A sum of squares for a multi-spin Ising model in a transverse field on an infinite two-leg ladder

Each site has a spin ½ with Pauli matrices X, Y, Z, and a string is a product of these. H is the sum of h over all shifts of the site numbers by multiples of 2. Enclose the ground-state energy per cell, e₀, for
  (a) h = −2Z₁Z₂Z₃Z₄ − X₁ − X₂
  (b) h = −3Z₁Z₂Z₃Z₄ − 2X₁ − 2X₂
  (c) h = Z₁Z₂Z₃Z₄ − X₁ − X₂

Bounds are rounded outwards (lower ones down, upper ones up). Unless stated otherwise, percentages come from the rounded numbers as printed.

(a) Giving each term its own lowest eigenvalue, e₀ ≥ −4. The aim is to write the energy as a constant plus squares A†A, whose means cannot be negative. H is unchanged by shifts. Average the ground state over them, and write ≃ between operators that then have equal means. In A†A, two strings with real coefficients leave a cross term only if they commute, and a relative factor i reverses that. Take
  A₁ = 8Z₁Z₂Z₃Z₄ − 2X₆ − 3iZ₁Z₂Y₃Z₄ − 2iZ₁Z₂Z₃Y₄ − 5Z₁Z₂Z₅Z₆
    A₁†A₁ = 106 − 32Z₁Z₂Z₃Z₄X₆ − 48X₃ − 32X₄ − 80Z₃Z₄Z₅Z₆ + 12X₃X₄ ≃ 106 − 32Z₁Z₂Z₃Z₄X₆ − 48X₁ − 32X₂ − 80Z₁Z₂Z₃Z₄ + 12X₁X₂
  A₂ = 5 − 4Z₁Z₂Z₃Z₄ − 4X₆ + 3iZ₁Z₂Y₃Z₄ − 3iZ₃Z₄Z₅Y₆
    A₂†A₂ = 75 − 40Z₁Z₂Z₃Z₄ − 40X₆ + 32Z₁Z₂Z₃Z₄X₆ − 24X₃ − 24Z₃Z₄Z₅Z₆ ≃ 75 − 64Z₁Z₂Z₃Z₄ − 40X₂ + 32Z₁Z₂Z₃Z₄X₆ − 24X₁
Let W = A₁†A₁ + A₂†A₂, and compare it with the energy term by term:
operator | coefficient in W | in 72h
Z₁Z₂Z₃Z₄ | −80 − 64 = −144 | −144
X₁ | −48 − 24 = −72 | −72
X₂ | −32 − 40 = −72 | −72
Z₁Z₂Z₃Z₄X₆ | −32 + 32 = 0 | 0
X₁X₂ | 12 | 0
1 | 106 + 75 = 181 | 0
So 72h ≃ W − 181 − 12X₁X₂. As ⟨W⟩ ≥ 0 and no string's mean exceeds 1 in size, e₀ ≥ (−181 − 12)/72 = −193/72 ≥ −2.6806.

For an upper bound, take the state (unnormalized, with Z = 1 on ↑), repeated every two sites:
  4|↑↑⟩ + |↑↓⟩ + |↓↑⟩ + 4|↓↓⟩ on sites 1 and 2, with ⟨X₁⟩ = ⟨X₂⟩ = 8/17, ⟨Z₁Z₂⟩ = 15/17
A term's mean is the product of its parts' means in the blocks. This gives ⟨h⟩ = −2·(15/17)·(15/17) − 8/17 − 8/17 = −722/289 ≤ −2.4982.

Hence −2.6806 ≤ e₀ ≤ −2.4982, a gap of 7.3% of the trial energy's depth below the spectrum's mean (at 0). A ring of 12 sites gives −2.576 (uncertified). Of the unrounded lower bound's slack in that ring, in shares rounded to add up, the squares in turn hold 46%, 54%, and the leftover terms 0%.

(b) Term by term, e₀ ≥ −7. Average as before. Take
  A₁ = 8Z₁Z₂Z₃Z₄ − 2X₆ − 5iZ₁Z₂Y₃Z₄ − iZ₁Z₂Z₃Y₄ − 4Z₁Z₂Z₅Z₆
    A₁†A₁ = 110 − 32Z₁Z₂Z₃Z₄X₆ − 80X₃ − 16X₄ − 64Z₃Z₄Z₅Z₆ + 10X₃X₄ ≃ 110 − 32Z₁Z₂Z₃Z₄X₆ − 80X₁ − 16X₂ − 64Z₁Z₂Z₃Z₄ + 10X₁X₂
  A₂ = 5 − 4Z₁Z₂Z₃Z₄ − 4X₆ + 3iZ₁Z₂Z₃Y₄ − 2iZ₃Z₄Z₅Y₆
    A₂†A₂ = 70 − 40Z₁Z₂Z₃Z₄ − 40X₆ + 32Z₁Z₂Z₃Z₄X₆ − 24X₄ − 16Z₃Z₄Z₅Z₆ ≃ 70 − 56Z₁Z₂Z₃Z₄ − 64X₂ + 32Z₁Z₂Z₃Z₄X₆
Let W = A₁†A₁ + A₂†A₂:
operator | in W | in 40h
Z₁Z₂Z₃Z₄ | −64 − 56 = −120 | −120
X₁ | −80 | −80
X₂ | −16 − 64 = −80 | −80
Z₁Z₂Z₃Z₄X₆ | −32 + 32 = 0 | 0
X₁X₂ | 10 | 0
1 | 110 + 70 = 180 | 0
So 40h ≃ W − 180 − 10X₁X₂. Thus e₀ ≥ (−180 − 10)/40 = −19/4 = −4.75.

For an upper bound, start from the state with X₁ = X₂ = X₃ = X₄ = 1, repeated every four sites. With c = cos θ and s = sin θ, U = exp(iθG/2) has U†PU = cP + i·sPG if P anticommutes with G. Apply U, with all its repeats, in turn for
  G = Y₁Z₂Z₃Z₄, c₁ = 12/13, s₁ = 5/13
  G = Z₃Z₄Z₅Y₆, c₂ = 24/25, s₂ = 7/25
Only products of the fixed strings have nonzero means in the starting state, so ⟨Z₁Z₂Z₃Z₄⟩ = s₁c₂ = 24/65, ⟨X₁⟩ = ⟨X₂⟩ = ⟨X₃⟩ = ⟨X₄⟩ = c₁c₂ = 288/325, ⟨Z₃Z₄Z₅Z₆⟩ = c₁s₂ = 84/325. The terms of h and of its shift by 2 give e₀ ≤ [−3·(24/65) − 2·(288/325) − 2·(288/325) − 3·(84/325) − 2·(288/325) − 2·(288/325)]/2 = −1458/325 ≤ −4.4861.

Hence −4.75 ≤ e₀ ≤ −4.4861, a gap of 5.9% of the trial energy's depth below the spectrum's mean (at 0). A ring of 12 sites gives −4.607. The squares hold 45%, 55%, and the leftover terms 0%.

(c) Term by term, e₀ ≥ −3. Average as before. Take
  A₁ = 7 − 6X₂ + 6Z₃Z₄Z₅Z₆ + 2iZ₁Y₂Z₃Z₄ − 5iZ₃Y₄Z₅Z₆
    A₁†A₁ = 150 − 84X₂ + 84Z₃Z₄Z₅Z₆ − 72X₂Z₃Z₄Z₅Z₆ + 24Z₁Z₂Z₃Z₄ − 60X₄ ≃ 150 − 144X₂ + 108Z₁Z₂Z₃Z₄ − 72X₂Z₃Z₄Z₅Z₆
  A₂ = 2X₂ + 6Z₃Z₄Z₅Z₆ − 5iY₃Z₄Z₅Z₆ − iZ₃Y₄Z₅Z₆ + 2Z₁Z₂Z₅Z₆
    A₂†A₂ = 70 + 24X₂Z₃Z₄Z₅Z₆ − 60X₃ − 12X₄ + 24Z₁Z₂Z₃Z₄ + 10X₃X₄ ≃ 70 + 24X₂Z₃Z₄Z₅Z₆ − 60X₁ − 12X₂ + 24Z₁Z₂Z₃Z₄ + 10X₁X₂
Let W = A₁†A₁ + 3A₂†A₂:
operator | in W | in 180h
Z₁Z₂Z₃Z₄ | 108 + 3·24 = 180 | 180
X₁ | 3·(−60) = −180 | −180
X₂ | −144 + 3·(−12) = −180 | −180
X₂Z₃Z₄Z₅Z₆ | −72 + 3·24 = 0 | 0
X₁X₂ | 3·10 = 30 | 0
1 | 150 + 3·70 = 360 | 0
So 180h ≃ W − 360 − 30X₁X₂. Thus e₀ ≥ (−360 − 30)/180 = −13/6 ≥ −2.1667.

For an upper bound, start from the state with X₁ = X₂ = X₃ = X₄ = 1, repeated every four sites. Apply U, with all its repeats, in turn for
  G = Y₁Z₂Z₃Z₄, c₁ = 40/41, s₁ = −9/41
  G = Z₃Z₄Z₅Y₆, c₂ = 40/41, s₂ = −9/41
Then ⟨Z₁Z₂Z₃Z₄⟩ = s₁c₂ = −360/1681, ⟨X₁⟩ = ⟨X₂⟩ = ⟨X₃⟩ = ⟨X₄⟩ = c₁c₂ = 1600/1681, ⟨Z₃Z₄Z₅Z₆⟩ = c₁s₂ = −360/1681. The terms of h and of its shift by 2 give e₀ ≤ [−360/1681 − 1600/1681 − 1600/1681 − 360/1681 − 1600/1681 − 1600/1681]/2 = −3560/1681 ≤ −2.1177.

Hence −2.1667 ≤ e₀ ≤ −2.1177, a gap of 2.3% of the trial energy's depth below the spectrum's mean (at 0). A ring of 12 sites gives −2.128. The squares hold 61%, 39%, and the leftover terms 0%.